A particle in a wavy disc with the harmonics 3 and 6

A hard wall follows (0.8ρ cos t, ρ sin t), with ρ = 1 + 0.15 cos 3t − 0.05 cos 6t. Bound the lowest eigenvalue λ of the continuum −∇² inside.

Bounds, including those on the sums u and v, are rounded outwards (lower ones down, upper ones up). Percentages come from the printed bounds.

The area is 0.81π, so Faber–Krahn gives λ ≥ 7.139. In polar coordinates, these two sums solve −∇²ψ = k²ψ exactly, for k = 2.71 and 2.96:

u = J₀(2.71r) + 0.11 J₁(2.71r) cos θ − 0.33 J₂(2.71r) cos 2θ + 0.94 J₃(2.71r) cos 3θ − 0.62 J₄(2.71r) cos 4θ − 0.15 J₅(2.71r) cos 5θ − 20 J₆(2.71r) cos 6θ
v = J₀(2.96r) + 0.14 J₁(2.96r) cos θ − 0.24 J₂(2.96r) cos 2θ + 0.97 J₃(2.96r) cos 3θ − 0.47 J₄(2.96r) cos 4θ − 0.32 J₅(2.96r) cos 5θ − 11 J₆(2.96r) cos 6θ

Along the part of the wall that symmetry doesn't repeat, with each term rounded to four decimals and left out if that gives zero:

t | r, θ | u on the wall | v on the wall
0° | 0.880, 0.0° | 0.0104 + 0.0576 − 0.1414 + 0.1836 − 0.0390 − 0.0024 − 0.0650 = 0.0038 | −0.0991 + 0.0657 − 0.1103 + 0.2291 − 0.0397 − 0.0075 − 0.0583 = −0.0201
15° | 0.901, 18.5° | −0.0195 + 0.0533 − 0.1153 + 0.1095 − 0.0116 + 0.0001 + 0.0268 = 0.0433 | −0.1282 + 0.0599 − 0.0894 + 0.1361 − 0.0118 + 0.0004 + 0.0239 = −0.0091
30° | 0.897, 35.8° | −0.0136 + 0.0458 − 0.0453 − 0.0575 + 0.0334 + 0.0026 + 0.0593 = 0.0247 | −0.1225 + 0.0516 − 0.0352 − 0.0715 + 0.0339 + 0.0081 + 0.0531 = −0.0825
45° | 0.809, 51.3° | 0.1139 + 0.0383 + 0.0285 − 0.1362 + 0.0264 + 0.0004 − 0.0251 = 0.0462 | 0.0045 + 0.0456 + 0.0227 − 0.1721 + 0.0272 + 0.0012 − 0.0226 = −0.0935
60° | 0.763, 65.2° | 0.1848 + 0.0264 + 0.0787 − 0.1267 + 0.0038 − 0.0010 − 0.0249 = 0.1411 | 0.0779 + 0.0321 + 0.0632 − 0.1613 + 0.0039 − 0.0033 − 0.0225 = −0.0100
75° | 0.883, 77.9° | 0.0061 + 0.0120 + 0.1294 − 0.1095 − 0.0262 − 0.0021 + 0.0198 = 0.0295 | −0.1033 + 0.0137 + 0.1008 − 0.1366 − 0.0267 − 0.0066 + 0.0178 = −0.1409
90° | 1.050, 90.0° | −0.2033 + 0.1586 − 0.0696 + 0.1716 = 0.0573 | −0.2945 + 0.1167 − 0.0690 + 0.1512 = −0.0956
105° | 1.093, 102.1° | −0.2466 − 0.0081 + 0.1461 + 0.1681 − 0.0522 + 0.0053 + 0.0636 = 0.0762 | −0.3289 − 0.0073 + 0.1055 + 0.2001 − 0.0514 + 0.0164 + 0.0557 = −0.0099
120° | 1.049, 114.8° | −0.2026 − 0.0182 + 0.1028 + 0.2542 + 0.0111 + 0.0043 − 0.1462 = 0.0054 | −0.2939 − 0.0175 + 0.0756 + 0.3059 + 0.0110 + 0.0132 − 0.1288 = −0.0345
135° | 1.002, 128.7° | −0.1487 − 0.0300 + 0.0341 + 0.2169 + 0.0541 − 0.0010 − 0.0818 = 0.0436 | −0.2478 − 0.0308 + 0.0256 + 0.2640 + 0.0541 − 0.0030 − 0.0725 = −0.0104
150° | 0.897, 144.2° | −0.0136 − 0.0458 − 0.0453 + 0.0575 + 0.0334 − 0.0026 + 0.0593 = 0.0429 | −0.1225 − 0.0516 − 0.0352 + 0.0715 + 0.0339 − 0.0081 + 0.0531 = −0.0589
165° | 0.728, 161.5° | 0.2388 − 0.0603 − 0.0914 − 0.0664 − 0.0055 + 0.0080 = 0.0232 | 0.1348 − 0.0746 − 0.0740 − 0.0849 − 0.0057 − 0.0001 + 0.0073 = −0.0972
180° | 0.640, 180.0° | 0.3781 − 0.0637 − 0.0958 − 0.0843 − 0.0125 + 0.0005 − 0.0106 = 0.1117 | 0.2851 − 0.0814 − 0.0789 − 0.1092 − 0.0131 + 0.0017 − 0.0097 = −0.0055

A fine grid with a bound on the second derivative proves u ≥ 0.0034 and v ≤ −0.0053 on the whole wall. As v(0) = 1, a nodal domain of v lies inside, so λ ≤ 2.96² = 8.7616. If u were negative somewhere inside, that nodal domain would have the level 2.71², and so by Faber–Krahn an area of at least 0.7874π. For r ≤ 0.2, |Jₘ(x)| ≤ (x/2)ᵐ/m! gives u ≥ J₀(0.542) − 0.046 > 0. The remaining area 0.77π is too small. So u is positive, and by Barta λ ≥ 2.71² = 7.3441. Linear programs for the coefficients, which must leave a margin for the gaps in the grid, give:

highest order | lower | upper | gap/upper | time
0 | 4.8 | 14.2 | 66% | 0.2 s
1 | 5.0 | 11.1 | 55% | 0.4 s
2 | 6.0 | 10.9 | 45% | 0.4 s
4 | 6.72 | 9.28 | 28% | 0.5 s
7 | 7.39 | 8.66 | 15% | 0.8 s
11 | 7.60 | 8.43 | 9.8% | 1.2 s
17 | 7.81 | 8.22 | 5.0% | 1.7 s

The best lower bound, 7.81, beats Faber–Krahn by 9.4%.